Lowest level of a decomino with hard, attractive and free walls

· A B · ·
· C D E ·
F G H I J

In the union of these 10 unit squares, a particle has the energy ∫|∇ψ|² + ∮αψ², so that ∂ψ/∂n + αψ = 0 on the boundary. Here α = 0 (free, or Neumann) along the top of AB and the right of E; α = −1.5 along the bottom of FGHIJ, the left of AC and the top of E; and α = ∞ (hard, ψ = 0) on every other wall. Bound the lowest eigenvalue λ, in the continuum, and decide its sign. Which shared edges matter most to the lower bound?

Bounds are rounded outwards (lower ones down, upper ones up). Gaps and losses come from the printed numbers.

Along a straight run of squares, the energy per unit probability is at least the lowest level of an interval with the same length and end coefficients.

direction | runs | length | α at the ends | level ≥
along x | AB | 2 | −1.5, ∞ | −2.228
along x | CDE | 3 | −1.5, 0 | −2.252
along x | FGHIJ | 5 | ∞, ∞ | 0.394
along y | ACG, BDH | 3 | −1.5, 0 | −2.252
along y | EI | 2 | −1.5, −1.5 | −2.631
along y | F, J | 1 | −1.5, ∞ | −1.659

No square's two runs are cheaper than E's, so slicing gives λ ≥ −4.883.

From above, try a piecewise bilinear ψ with these corner values:

 · 16  3  0  ·  ·
 · 12  3  0  4  ·
 0  0  5  4  0  0
 0 11 18 18 11  0

Summed over A to J, ∫|∇ψ|² = (766 + 54 + 370 + 82 + 64 + 484 + 1084 + 1096 + 1128 + 484)/6 = 2806/3 and ∫ψ² = (2980 + 108 + 1036 + 364 + 160 + 484 + 3142 + 5104 + 3012 + 484)/36 = 8437/18. The integral of ψ² is 1084 where α = −1.5. So λ ≤ −12432/8437 ≤ −1.473.

Hersch's method gives each shared edge its own number p, and adds p∫ψ² over that edge to the energy on one side and −p∫ψ² on the other, which changes nothing in total. Each square then separates into intervals with these Robin coefficients at their ends (α at walls), and λ is at least the lowest square's level. The table gives each interval's two coefficients and its ground state, with rounded constants and coordinates measured within the square, and adds up the exact levels, each rounded down.

square | x ends: ground state | y ends: ground state | level ≥
A | (−1.5, 1.4): cosh(1.51(1−x) + 1.7) | (0.2, 0): cos(0.433(1−y)) | −2.267 + 0.187 = −2.080
B | (−1.4, ∞): sinh(1.14(1−x)) | (−0.6, 0): cosh(0.861(1−y)) | −1.301 − 0.742 = −2.043
C | (−1.5, 0.7): cosh(1.55(1−x) + 0.49) | (0.6, −0.2): cos(0.497y − 0.88) | −2.409 + 0.246 = −2.163
D | (−0.7, −0.8): cosh(1.31x − 0.60) | (−0.6, 0.6): exp(−0.6y) | −1.712 − 0.360 = −2.072
E | (0.8, 0): cos(0.791(1−x)) | (−0.3, −1.5): cosh(1.66y − 0.18) | 0.625 − 2.768 = −2.143
F | (∞, −1.1): sinh(0.553x) | (−1.5, ∞): sinh(1.29(1−y)) | −0.307 − 1.659 = −1.966
G | (1.1, 0): cos(0.890(1−x)) | (−1.5, −0.6): cosh(1.72(1−y) − 0.37) | 0.792 − 2.945 = −2.153
H | (0, 0.3): cos(0.522x) | (−1.5, 0.6): cosh(1.56(1−y) + 0.41) | 0.272 − 2.434 = −2.162
I | (−0.3, 1.1): sin(0.608(1−x) + 0.50) | (−1.5, 0.3): cosh(1.59(1−y) + 0.19) | 0.369 − 2.522 = −2.153
J | (−1.1, ∞): sinh(0.553(1−x)) | (−1.5, ∞): sinh(1.29(1−y)) | −0.307 − 1.659 = −1.966

Hence λ ≥ −2.163, set by C. Subdividing tightens this. Each row below uses the optimal p on its grid for the lower bound, and Rayleigh–Ritz with piecewise biquadratic functions for the upper one. The best trial state's kinetic energy is 2.40. Graded parts grow as 1:3:5:… from both ends.

parts per side | numbers p | functions | lower | upper | gap/kinetic energy | time
1 | 12 | 44 | −2.127 | −1.847 | 12% | 8 ms
2 equal | 64 | 170 | −2.053 | −1.889 | 6.8% | 20 ms
4 graded | 288 | 662 | −1.992 | −1.919 | 3.0% | 50 ms
8 graded | 1216 | 2606 | −1.962 | −1.931 | 1.3% | 0.1 s
16 graded | 4992 | 10334 | −1.949 | −1.936 | 0.54% | 0.7 s

The attraction pulls λ below zero, which the bilinear trial state is the first to prove.

The undivided squares give −2.127 with optimal p. Here one edge at a time is held at p = 0, a plain Neumann cut, and the others are re-optimized.

edge | size of its best p | λ ≥ | loss
F–G | 1.15 | −2.345 | 0.218
D–E | 0.81 | −2.305 | 0.178
I–J | 1.15 | −2.282 | 0.155
C–G | 0.53 | −2.243 | 0.116
A–B | 1.41 | −2.237 | 0.110
A–C | 0.14 | −2.202 | 0.075
H–I | 0.29 | −2.187 | 0.060
D–H | 0.61 | −2.152 | 0.025
C–D | 0.73 | −2.150 | 0.023
B–D | 0.63 | −2.134 | 0.007
E–I | 0.29 | −2.132 | 0.005
G–H | 0.03 | −2.129 | 0.002